Two strictly correlated electrons in a dot of 9 squares

In the continuous plane, the density ρ is constant on unit squares, listed with their lowest corners: A (2,0) 0.1, B (1,1) 0.25, C (2,1) 0.15, D (0,2) 0.55, E (1,2) 0.3, F (2,2) 0.15, G (1,3) 0.25, H (2,3) 0.15, J (2,4) 0.1. Pairs at distance d repel with w = 1/d. V is the least mean repulsion of any plan, a joint distribution of the 2 positions with density ρ.

Bounds on V are rounded outwards (lower ones down, upper ones up). Gaps come from the printed numbers.

With ∫rρ = (3.1, 5) and ∫r²ρ ≈ 20.433, the mean d² of a pair is at most about 2(20.433 − 34.61/2) = 6.256, which would need a fixed centre of mass. As w is falling and convex in d², V ≥ 0.399.

A plan on cell centres becomes a continuous one, with the same distances, when all particles slide together across their cells. This one gives V ≤ 0.524:
probability | cells | d² | repulsion, rounded
0.1 | AE | 5 | 0.447
0.25 | BG | 4 | 0.500
0.15 | CD | 5 | 0.447
0.1 | DE | 1 | 1.000
0.15 | DF | 4 | 0.500
0.15 | DH | 5 | 0.447
0.1 | EJ | 5 | 0.447

For a lower bound, take any plan and round each coordinate up or down at random, independently and without bias, to a mesh of spacing h. That adds a variance of h²/6 on average, so if w″ ≤ κ the repulsion rises by at most κh²/6 for each pair and axis, or κh²/3 in all. Lowering 1/d to (3c² − d²)/(2c³) for d < c makes κ = 2/c³. Whatever the plan, each cell's weight goes equally to its corners, giving node occupations m. So for any potential u on the nodes, the rounded plan costs at least the mesh bound, Σmu + min(repulsion − Σu), minimized over all their configurations. For h = 1 and c = 2.4, with an optimal u rounded:
y = 0, x = 2, 3: m = 0.025, 0.025; u = 0.056, 0.017
y = 1, x = 1, 2, 3: m = 0.0625, 0.125, 0.0625; u = 0.167, 0.184, 0.093
y = 2, x = 0, 1, 2, 3: m = 0.1375, 0.275, 0.2125, 0.075; u = 0.186, 0.295, 0.292, 0.164
y = 3, x = 0, 1, 2, 3: m = 0.1375, 0.275, 0.2125, 0.075; u = 0.169, 0.278, 0.275, 0.147
y = 4, x = 1, 2, 3: m = 0.0625, 0.125, 0.0625; u = 0.15, 0.167, 0.076
y = 5, x = 2, 3: m = 0.025, 0.025; u = 0.039, 0
Rounded down, Σmu is 0.4272 and the minimum is −0.0179, with particles at (2, 1) and (1, 3).

Finer meshes, with upper bounds from sliding plans across cells of side h (the best of which stands for V in gap/V), give
h | nodes | c | mesh bound | κh²/3, rounded up | V ≥ | V ≤ | gap/V | time
1 | 18 | 2.4 | 0.409 | 0.049 | 0.360 | 0.524 | 36% | 0.02 s
1/2 | 53 | 2.1 | 0.440 | 0.018 | 0.422 | 0.467 | 9.9% | 0.03 s
1/3 | 106 | 2.1 | 0.4442 | 0.0080 | 0.4362 | 0.4598 | 5.2% | 0.04 s
1/4 | 177 | 2 | 0.4487 | 0.0053 | 0.4434 | 0.4573 | 3.1% | 0.09 s
1/6 | 373 | 1.9 | 0.4519 | 0.0027 | 0.4492 | 0.4554 | 1.4% | 0.3 s
1/8 | 641 | 1.9 | 0.4524 | 0.0016 | 0.4508 | 0.4550 | 0.92% | 0.8 s

Averages over the finest plan (uncertified):
one electron in | its partner's position | distance
A, around (2.5, 0.5) | (1.3, 2.8) | 2.6
B, around (1.5, 1.5) | (1.5, 3.5) | 2.1
C, around (2.5, 1.5) | (0.7, 2.8) | 2.2
D, around (0.5, 2.5) | (2.4, 2.5) | 2.1
E, around (1.5, 2.5) | (1.7, 2.5) | 2.3
F, around (2.5, 2.5) | (0.4, 2.5) | 2.2
G, around (1.5, 3.5) | (1.5, 1.5) | 2.1
H, around (2.5, 3.5) | (0.7, 2.2) | 2.2
J, around (2.5, 4.5) | (1.3, 2.2) | 2.6